A few dressed operators in place of all of T1 and T2: 10 electrons in 7 orbitals of oxaziridine with its C–O bond stretched to 2.00 Å

Oxaziridine (CH₃NO, SMILES C1NO1), with its C–O bond stretched from 1.38 to 2.00 Å. Bond lengths in Å: C–N 1.24; N–O 1.21. We keep 10 electrons in 7 atom-centred combinations of RHF/def2-SVP orbitals, and freeze the other 14. They are 1 = sp(N→O), 2 = sp(O→N), 3 = s(O), 4 = p(C), 5 = p(N), 6 = p(O), 7 = p′(O).

H = Σ h_pq E_pq + ½ Σ (pq|rs)(E_pq E_rs − δ_qr E_ps), where E_pq = a_p†a_q + b_p†b_q, and a and b annihilate up and down electrons. Our bounds are for this finite model, defined by these rounded integrals, with h_pq = h_qp, (pq|rs) = (qp|rs) = (rs|pq) and all others zero. Repulsion integrals under 3 were replaced by their mean field. All energies are in millihartree.
h11 = −5155, h22 = −6376, h33 = −5873, h44 = −2869, h55 = −4384, h66 = −5595, h77 = −5657, h12 = −718, h13 = −151, h16 = −61, h23 = −399, h26 = −28, h36 = −23, h45 = −109, h47 = −33, h57 = −154
(11|11) = 977, (11|22) = 628, (11|33) = 416, (11|44) = 343, (11|55) = 743, (11|66) = 480, (11|77) = 478, (22|22) = 1083, (22|33) = 725, (22|44) = 269, (22|55) = 457, (22|66) = 784, (22|77) = 799, (33|33) = 840, (33|44) = 229, (33|55) = 333, (33|66) = 715, (33|77) = 733, (44|44) = 602, (44|55) = 362, (44|66) = 254, (44|77) = 247, (55|55) = 762, (55|66) = 377, (55|77) = 382, (66|66) = 753, (66|77) = 693, (77|77) = 787
(12|12) = 21, (13|13) = 16, (15|15) = 79, (16|16) = 9, (17|17) = 6, (23|23) = 59, (25|25) = 3, (26|26) = 75, (27|27) = 77, (36|36) = 122, (37|37) = 127, (45|45) = 6, (57|57) = 5, (67|67) = 38
(11|12) = 38, (11|13) = −74, (11|16) = 11, (11|23) = 57, (11|26) = 3, (11|45) = −23, (11|57) = 7, (22|12) = 25, (22|16) = 7, (22|23) = 81, (22|45) = −9, (22|47) = 6, (22|57) = 8, (33|12) = −21, (33|13) = 45, (33|16) = 3, (33|23) = −44, (33|45) = −4, (33|47) = 6, (33|57) = −9, (44|13) = −15, (44|16) = 13, (44|23) = 15, (44|26) = 13, (44|36) = 18, (44|45) = −4, (44|47) = 8, (44|57) = −3, (55|12) = 8, (55|13) = −56, (55|16) = 7, (55|23) = 41, (55|26) = 3, (55|36) = 3, (55|45) = −13, (55|57) = −8, (66|13) = 16, (66|16) = 4, (66|23) = 37, (66|45) = −5, (66|47) = 6, (77|13) = 18, (77|16) = 4, (77|23) = 36, (77|45) = −5, (77|47) = 6
(12|13) = −5, (12|23) = 14, (12|57) = 7, (13|23) = −18, (13|45) = 3, (14|15) = −8, (15|17) = 12, (15|25) = 3, (15|27) = 21, (15|35) = −11, (15|37) = 15, (16|26) = 8, (16|36) = 11, (17|25) = 3, (17|27) = 6, (17|37) = 11, (23|57) = 5, (25|27) = 7, (25|37) = 7, (26|36) = 53, (27|37) = 54, (35|37) = −8

Can we bound the energy E of the lowest singlet to within 0.15 with a few well-chosen sums of cubic operators? The variational 2-RDM (two-electron reduced density matrix) lower bound, or bootstrap, is a semidefinite program. Its unknowns are the one- and two-body moments (expectation values), and it minimizes ⟨H⟩ under conditions that the true state meets. The moments that it finds, the minimizer, need not be those of any state. They can be taken real, and averaged over spin rotations and the changes of orbitals' signs that leave H unchanged. We start with the sum rules ⟨N⟩ = 10, ⟨E_pq N⟩ = 10⟨E_pq⟩ and ⟨S²⟩ = 0, and with ⟨O†O⟩ ≥ 0 for every O that removes two electrons (the P condition), adds two (Q) or moves one (G). The three-index conditions T1 and T2 are large, so we impose them only on a few chosen operators, such as eigenvectors of their matrices at the current minimizer. Each can give a separate inequality, or a row of a small matrix, which covers their combinations too. At each step we try further conditions, shortlist them by their results, and from that list keep the cheapest that meets the target, or else the cheapest that gains at least three quarters as much as the best.

For orbital 1, say, α1 = a1†a1, β1 = b1†b1, α1′ = 1 − α1, n1 = E11, m1 = 2 − n1, q1 = n1 − 1, S1 is its spin, and z1 projects on zero occupation. A configuration lists the number of electrons in each orbital. The upper bound comes from a trial state, here the lowest singlet eigenvector, at −30727.214. Its main configurations, with their weights rounded down, are 1121122 26.4%, 1121221 13.0%, 2021122 12.4%, 0221122 8.0%, 0221221 7.0%, 1120222 6.4%. Numbers are computed in floating point unless they are called proved. Proved bounds are rounded outwards. Unproved energies and gains can be off by 1 in their last digit, as we round them so that they add up. Working uses the printed numbers, an expectation value given without working uses the unrounded moments, and a 0 may be a small number rounded.

Step 1. P, Q and G give −30729.728, which leaves a gap of 2.514. We show a few of the moments, rounded, in units of 10⁻⁴. We mostly pick ones that differ a lot from the trial state's, or that a test below depends on.
moment | meaning | trial state | minimizer
z6 | p(O) empty | 4 | 5
S1·S4 | spin correlation of sp(N→O) and p(C) | −53 | −121
S2·S4 | spin correlation of sp(O→N) and p(C) | 49 | 113
S2·S5 | spin correlation of sp(O→N) and p(N) | −107 | −178
E23 | an electron from s(O) to sp(O→N) | 42 | 49
E27² | a pair from p′(O) to sp(O→N) | −145 | −209
E56E64 | electrons from p(O) to p(N) and from p(C) to p(O) | 3 | −4
Against the trial state, the minimizer changes the terms of H that move no electrons by −4.47. Among the others, it saves most on moving an electron from s(O) to sp(O→N) (−0.52), then a pair from p′(O) to sp(O→N) (−0.49), then a pair from p(O) to sp(O→N) (−0.29).

Erdahl's T1 condition is ⟨O†O + OO†⟩ ≥ 0 for any sum O of products of three annihilators. The three-body terms cancel. T2 is like T1, but for products of a creator followed by two annihilators.
We count one eigenvector for each spin multiplet, and mark the quartets with a star. T1's lowest eigenvalues are −19, −19, −14, −9.3, −9.0, −7.2, −7.0, −2.7, −2.6. T2's lowest eigenvalues are −38, −32, −26, −23, −22, −20, −19*, −19, −18*. The lowest eigenvector of T2 begins 0.41 a2†b4a4 − 0.32 a1†b4a4 − 0.26 a2†b2a2 − 0.24 a4†a4b2 + 0.19 a1†b5a4. These terms carry 43% of its weight, and on their own give ⟨O†O + OO†⟩ = 585, so the small terms are what makes it negative.

To find the numbered tests, we scan thousands of simple three-index inequalities at the minimizer, and pick a few that it breaks, favouring short ones with a large estimated gain.

(1) This tests the amplitude for moving an electron from p(C) to p(N) with the T2 operators u = b6†a4a6 and v = b6†a5a6, writing (u,v) for ⟨u†v + vu†⟩.
(u,u) = ⟨α4α6β6′ + α4′α6′β6⟩ = ⟨½ m6 − z6 + ⅔ S4·S6⟩ = ½(11) − 5 + ⅔(−3) = −1.5, which is already impossible
(v,v) = ⟨α5α6β6′ + α5′α6′β6⟩ = ⟨½ m6 − z6 + ⅔ S5·S6⟩ = ½(11) − 5 + ⅔(1) ≈ 1.2
(u,v) = ⟨−a5†a4α6′ + a5†a4β6′⟩ = ⟨⅙ E54m6 − ⅓ E56E64⟩ = ⅙(1) − ⅓(−4) = 1.5
For O = 2u − v, (O,O) = 4(−1.5) + 1.2 − 4(1.5) = −10.8, which is impossible. The trial state gives 0.1.

T2′ extends T2 by letting each of its two squares add its own single annihilators, on any of the same orbitals, to O. Three sets in braces give the orbitals for each of O's three factors. Eigenvectors halfway to the trial state are taken at the mean of its moments and the minimizer's.
A condition's cost is its number of Lagrange multipliers: one for an equation or inequality, and r(r + 1)/2 for each spin block with r rows, which makes 3724 for P, Q and G. Its gain is the rise in the bound when we add it and solve again.
To search for good orbitals for a type of condition, we estimate the gains of many choices, solve with up to three of the most promising, and list the best. Other candidates may just take the orbitals of a numbered test. In all we solve with 12 conditions, and list 11.
condition | cost | gain
(1) with any coefficients | 3 | 0.037
7 lowest T1 eigenvectors as separate inequalities | 7 | 0.377
7 lowest T2 eigenvectors as separate inequalities | 7 | 0.589
6 lowest T1 eigenvectors halfway to the trial state as one matrix | 21 | 0.436
7 lowest T2 eigenvectors as one matrix | 22 | 0.708
7 lowest T2 eigenvectors halfway to the trial state as one matrix | 22 | 0.839
7 lowest T1 eigenvectors as one matrix | 28 | 0.428
10 lowest T1 eigenvectors as one matrix | 55 | 0.462
14 lowest T2 eigenvectors as one matrix | 72 | 0.860
T2 on {2,4,5,7}†{5}{3,4} | 172 | 0.065
T2′ on the commutators [H, a_p] | 231 | 0.000
We keep the 7 lowest T2 eigenvectors halfway to the trial state as one matrix, and the gap falls to 1.675.

Step 2. The unit is now 10⁻⁵.
moment | meaning | trial state | minimizer
z6 | p(O) empty | 35 | 53
S1·S4 | spin correlation of sp(N→O) and p(C) | −533 | −747
S1·S5 | spin correlation of sp(N→O) and p(N) | 1033 | 1305
S4·S6 | spin correlation of p(C) and p(O) | 0 | −26
E23 | an electron from s(O) to sp(O→N) | 415 | 485

T1's lowest eigenvalues are −88, −86, −47, −43, −27, −8.1, −6.4, −5.9, −0.4. T2's lowest eigenvalues are −153, −127, −111, −108, −102, −101, −99*, −96, −94. The lowest eigenvector of T2 begins 0.39 a2†b4a4 + 0.33 a2†b2a2 − 0.19 a2†a7b4 + 0.19 a7†a7b2 + 0.18 a1†b2a1. These terms carry 37% of its weight, and on their own give ⟨O†O + OO†⟩ = 5373.

(2) This tests a diagonal element of T2 on p(C) and p(O), with u = b6†a4a6.
(u,u) = ⟨α4α6β6′ + α4′α6′β6⟩ = ⟨½ m6 − z6 + ⅔ S4·S6⟩ = ½(110) − 53 + ⅔(−26) ≈ −15.3, which is impossible. The trial state gives 0.3.

We solve with 12 conditions, and list 10.
condition | cost | gain
lowest T1 eigenvector | 1 | 0.148
(2) alone | 1 | 0.030
7 lowest T1 eigenvectors as separate inequalities | 7 | 0.221
7 lowest T2 eigenvectors as separate inequalities | 7 | 0.367
5 lowest T1 eigenvectors halfway to the trial state as one matrix | 15 | 0.279
7 lowest T2 eigenvectors as one matrix | 22 | 0.373
7 lowest T1 eigenvectors as one matrix | 28 | 0.247
14 lowest T2 eigenvectors as one matrix | 81 | 0.573
7 lowest T2 eigenvectors in one matrix with those kept | 81 | 0.423
T2 on {1,2}†{4,5}{4,7} | 126 | 0.017
We keep the 14 lowest T2 eigenvectors as one matrix, and the gap falls to 1.102.

Step 3.
moment | meaning | trial state | minimizer
z6 | p(O) empty | 35 | 46
S1·S4 | spin correlation of sp(N→O) and p(C) | −533 | −274
S2·S4 | spin correlation of sp(O→N) and p(C) | 485 | 247
S2·S6 | spin correlation of sp(O→N) and p(O) | 0 | 4
E23 | an electron from s(O) to sp(O→N) | 415 | 469

T1's lowest eigenvalues are −25, −24, −15, −13, −1.4. T2's lowest eigenvalues are −50, −48, −46, −43, −42, −39, −36, −35, −35*. The lowest eigenvector of T2 begins 0.37 b1†b5b4 + 0.28 a3†b5a5 − 0.24 a1†b5a5 − 0.23 b3†b5b4 − 0.21 a3†b4a4. These terms carry 37% of its weight, and on their own give ⟨O†O + OO†⟩ = 2940.

(3) This tests the spins and occupations of sp(O→N) and p(O) with the T2′ operators u = a6E62 and v = m6a2.
(u,u) = ⟨m6 − z6 − 2 S2·S6⟩ = 95 − 46 − 2(4) = 41
(v,v) = ⟨m6 + 2 z6⟩ = 95 + 2(46) = 187
(u,v) = ⟨½ m6 + z6⟩ = ½(95) + 46 = 93.5
For O = 2u − v, (O,O) = 4(41) + 187 − 4(93.5) = −23, which is impossible. The trial state gives 2.7.

condition | cost | gain
lowest T1 eigenvector | 1 | 0.023
(3) with any coefficients | 3 | 0.003
5 lowest T1 eigenvectors as separate inequalities | 5 | 0.059
7 lowest T2 eigenvectors as separate inequalities | 7 | 0.118
5 lowest T1 eigenvectors as one matrix | 15 | 0.077
7 lowest T2 eigenvectors halfway to the trial state as one matrix | 22 | 0.139
7 lowest T2 eigenvectors as one matrix | 28 | 0.144
7 lowest T2 eigenvectors in one matrix with those kept | 331 | 0.279
We keep the 7 lowest T2 eigenvectors in one matrix with those kept, and the gap falls to 0.823.

Step 4.
moment | meaning | trial state | minimizer
q4 | excess electrons in p(C) | 6901 | 7347
z6 | p(O) empty | 35 | 41
S5·S6 | spin correlation of p(N) and p(O) | 0 | 6
S5·S7 | spin correlation of p(N) and p′(O) | −6718 | −6937
E57 | an electron from p′(O) to p(N) | 47742 | 48020
Against the trial state, the minimizer changes the terms of H that move no electrons by −0.73. Among the others, it saves most on moving an electron from p′(O) to p(N) (−0.93).

T1's lowest eigenvalues are −33, −19, −8.4, −2.8. T2's lowest eigenvalues are −43, −33, −32*, −30, −30*, −29, −29, −25, −24. The lowest eigenvector of T2 begins 0.34 a5†b5a1 − 0.26 a5†a5b1 + 0.26 a5†b4a1 − 0.24 a1†b1a1 + 0.20 a4†b4a1. These terms carry 35% of its weight, and on their own give ⟨O†O + OO†⟩ = 4868.

(4) This tests the amplitude for moving an electron from p(C) to p(N) with the T2′ operators u = b6†b5a6, v = α6′a4 and w = β6′a4.
(u,u) = ⟨β5α6β6′ + β5′α6′β6⟩ = ⟨½ m6 − z6 − ⅔ S5·S6⟩ = ½(85) − 41 − ⅔(6) = −2.5, which is already impossible
(v,v) = ⟨α4α6′ + α4′α6′⟩ = ⟨½ m6⟩ = ½(85) = 42.5
(w,w) = ⟨α4β6′ + α4′β6′⟩ = ⟨½ m6⟩ = ½(85) = 42.5
(u,v) = ⟨a6†b5†b6a4⟩ = ⟨−⅙ E54m6 + ⅓ E56E64⟩ = −⅙(66) + ⅓(25) ≈ −2.7
(u,w) = ⟨−a6†b5†b6a4⟩ = ⟨⅙ E54m6 − ⅓ E56E64⟩ = ⅙(66) − ⅓(25) ≈ 2.7
(v,w) = ⟨α6′β6′⟩ = ⟨z6⟩ = 41
For O = 2u + v − w, (O,O) = 4(−2.5) + 42.5 + 42.5 + 4(−2.7) − 4(2.7) − 2(41) = −28.6, which is impossible. The trial state gives 1.6.

We solve with 12 conditions, and list 10.
condition | cost | gain
lowest T1 eigenvector | 1 | 0.038
4 lowest T1 eigenvectors as separate inequalities | 4 | 0.063
3 lowest T1 eigenvectors halfway to the trial state as one matrix | 6 | 0.070
(4) with any coefficients | 6 | 0.003
7 lowest T2 eigenvectors as separate inequalities | 7 | 0.102
4 lowest T1 eigenvectors as one matrix | 10 | 0.070
7 lowest T2 eigenvectors as one matrix | 18 | 0.106
7 lowest T2 eigenvectors halfway to the trial state as one matrix | 18 | 0.122
T1 on {4}{3,5,7}{3,4,5,7} | 84 | 0.012
7 lowest T2 eigenvectors in one matrix with those kept | 480 | 0.154
We keep the 7 lowest T2 eigenvectors halfway to the trial state as one matrix, and the gap falls to 0.701.

Step 5. The unit is now 10⁻⁴.
moment | meaning | trial state | minimizer
m7 | holes in p′(O) | 3369 | 3481
q1 | excess electrons in sp(N→O) | 175 | 132
q2 | excess electrons in sp(O→N) | −130 | −89
E13 | an electron from s(O) to sp(N→O) | 47 | 60
E57 | an electron from p′(O) to p(N) | 4774 | 4829

T1's lowest eigenvalues are −1.9, −1.0, −0.3, −0.2. T2's lowest eigenvalues are −3.4, −3.0, −2.9, −2.8, −2.6, −2.6, −2.4, −2.3*, −2.2. The lowest eigenvector of T2 begins 0.34 b1†b2b1 − 0.24 b2†b2b1 − 0.23 a2†b7a7 − 0.21 a1†b7a7 + 0.21 a7†a7b2. These terms carry 31% of its weight, and on their own give ⟨O†O + OO†⟩ = 240.

condition | cost | gain
lowest T1 eigenvector | 1 | 0.025
lowest T2 eigenvector | 1 | 0.060
4 lowest T1 eigenvectors as separate inequalities | 4 | 0.027
7 lowest T2 eigenvectors as separate inequalities | 7 | 0.065
4 lowest T1 eigenvectors as one matrix | 10 | 0.030
7 lowest T2 eigenvectors as one matrix | 28 | 0.077
T2 on {6}†{6}{1,3,4,5} | 46 | 0.002
7 lowest T2 eigenvectors in one matrix with those kept | 718 | 0.156
We keep the 7 lowest T2 eigenvectors in one matrix with those kept, and the gap falls to 0.545.

Step 6.
moment | meaning | trial state | minimizer
m7 | holes in p′(O) | 3369 | 3301
S4·S5 | spin correlation of p(C) and p(N) | −3524 | −3562
S4·S7 | spin correlation of p(C) and p′(O) | −1763 | −1727
E23 | an electron from s(O) to sp(O→N) | 42 | 49
E54 | an electron from p(C) to p(N) | 7534 | 7561

T1's lowest eigenvalues are −1.3, −1.2, −0.3, −0.1. T2's lowest eigenvalues are −2.7, −1.8, −1.8, −1.8, −1.7, −1.6, −1.6*, −1.5, −1.5. The lowest eigenvector of T2 begins 0.36 b7†b5b4 − 0.31 b4†b5b4 + 0.25 a5†b4a4 + 0.23 b5†b5b4 + 0.23 a7†b5a4. These terms carry 39% of its weight, and on their own give ⟨O†O + OO†⟩ = 662.

We solve with 9 conditions, and list 8.
condition | cost | gain
lowest T1 eigenvector | 1 | 0.015
lowest T2 eigenvector | 1 | 0.013
4 lowest T1 eigenvectors as separate inequalities | 4 | 0.024
7 lowest T2 eigenvectors as separate inequalities | 7 | 0.038
4 lowest T1 eigenvectors as one matrix | 10 | 0.024
7 lowest T2 eigenvectors as one matrix | 22 | 0.045
T2 on {6}†{2,6}{4,5,7} | 99 | 0.007
7 lowest T2 eigenvectors in one matrix with those kept | 967 | 0.098
We keep the 7 lowest T2 eigenvectors in one matrix with those kept, and the gap falls to 0.447.

We stop here, at our limit of six steps.

These six additions cost 2137, and fall short of the target. Leaving out each addition in turn would lose 0.000, 0.000, 0.000, 0.000, 0.000 and 0.098. For comparison, P, Q and G would leave 1.534 with all of T1 at a cost of 6958, or 0.107 with all of T2′ at a cost of 74781.

For the conditions that we kept, the Lagrange multipliers write H as a constant plus terms with nonnegative expectation values (a sum-of-squares certificate, too long to print). Rounding them and the trial state, checking in exact arithmetic and rounding the result outwards proves −30727.662 ≤ E ≤ −30727.214.
Evaluating the certificate in the trial state shows where the remaining gap is, rounded so as to add up: 0.006 in P, 0.061 in Q, 0.170 in G, 0.031 in step 5's addition and 0.179 in step 6's addition. The other conditions have under 0.001 each.